Is there a gap in a qutrit chain with the moves 10 ↔ 20 and 21 ↔ 22?

Each site of an infinite chain has the states |0⟩, |1⟩, |2⟩, and H = Σhᵢ, where hᵢ acts on 2 consecutive sites as 3P₁ + 3P₂ + P₃, with orthogonal projectors on
P₁: 3|10⟩ − 2|20⟩
P₂: 2|21⟩ − |22⟩
P₃: the span of |01⟩, |12⟩
Bound Δ, the infimum of the positive spectrum over all finite defects and domain walls between zero-energy states.

All bounds are rounded outwards (lower ones down, upper ones up). The percentage width comes from the printed bounds.

The moves conserve the count N(1) + N(2). Up to period 3, the repeating patterns on which no term acts are 0 and 1.

Upper bounds. H maps a finite defect in such patterns only to other shapes and positions of it, and any positive level among these is at least Δ. A search of hundreds of defects for low levels gave these examples:
- …111 000… and …111 2 000… form a closed class, which stays in place. On it 13H = [[27,−18], [−18,25]]. Here the lowest level is (26 − 5√13)/13 ≤ 0.6133.
- …000 1 000… and …000 2 000… form a closed class, which stays in place. On it 13H = [[40,−18], [−18,12]]. Here the lowest level is (26 − 2√130)/13 ≤ 0.2459.
- …000 21 000… and …000 22 000… form a closed class, which stays in place. On it 65H = [[291,−168], [−168,99]]. Here the lowest level is (195 − 24√65)/65 ≤ 0.0231664.

On 3 sites, h₁+h₂ splits the strings on which it acts into connected classes:
001 (and 2 more with this spectrum): 1
010 020: [[40,−18], [−18,12]]/13, characteristic polynomial 13x² − 52x + 12, eigenvalues (26 − 2√130)/13, (26 + 2√130)/13
012: 2
021 022 (and 2 more with this spectrum): [[12,−6], [−6,3]]/5, eigenvalues 0, 3
101 201 (and 1 more with this spectrum): [[40,−18], [−18,25]]/13, eigenvalues 1, 4
110 120: [[27,−18], [−18,25]]/13, characteristic polynomial 13x² − 52x + 27, eigenvalues (26 − 5√13)/13, (26 + 5√13)/13
210 220: [[291,−168], [−168,99]]/65, characteristic polynomial 65x² − 390x + 9, eigenvalues 0.0232, 5.98
211 212 221 222: [[12,0,−6,0], [0,17,0,−6], [−6,0,15,−6], [0,−6,−6,6]]/5, characteristic polynomial 125x⁴ − 1250x³ + 3975x² − 4050x + 432, eigenvalues 0.120, 1.76, 3.66, 4.46

Lower bounds. Let εₘ be the least nonzero level of m consecutive terms with open ends. Terms more than 1 apart commute, so their products are ≥ 0, and ‖h‖ ≤ 3. Squaring the block and adding its translates, as Knabe did, then gives Δ ≥ (mεₘ − 3)/(m − 1), which no length below makes positive. More flexibly, a semidefinite program makes Σᵢⱼhᵢhⱼ/(m − |i − j|) − γΣhᵢ/m + Y⊗1 − 1⊗Y ≥ 0 on the block, where Y acts on the excited states of m − 1 terms, within each class of strings that they connect. Over all translates Y cancels and only distant products are missing, so H² ≥ γH and Δ ≥ γ.
m | largest matrix | εₘ ≥ | in the class of | unknowns in Y | γ | seconds
2 | 4 | 0.0231 | 210 | 4 | fails (≈ −0.59) | 0.02
3 | 8 | 0.0231 | 0210 | 32 | 0.0231663 | 0.08
4 | 16 | 0.0231 | 00210 | – | not run | 0.04
5 | 32 | 0.0231 | 000210 | – | not run | 0.1
6 | 64 | 0.0231 | 0000210 | – | not run | 0.3
7 | 128 | 0.0231 | 00000210 | – | not run | 1

What mattered at m = 3. Each version of that inequality is limited by a worst block state (uncertified), whose products at distance 0, 1, … add up to about the best γ, in units of its energy. With Y = 0 it has 33, 50, 17% of its energy on successive terms (averaged over degenerate states), whereas Y forces equal shares.
version | % of its energy in the leading parts of h | products by distance | γ
Y = 0 | P₁: 50, P₂: 50 | 3.000, −4.465, ≈0 | none
no products beyond distance 1 | P₃: 61, P₂: 28, P₁: 11 | 1.791, −2.032 | none
full | P₁: 50, P₂: 50 | 3.0000, −2.9768, ≈0 | 0.0231663

So 0.0231663 ≤ Δ ≤ 0.0231664, a width of under 0.001% of the upper bound.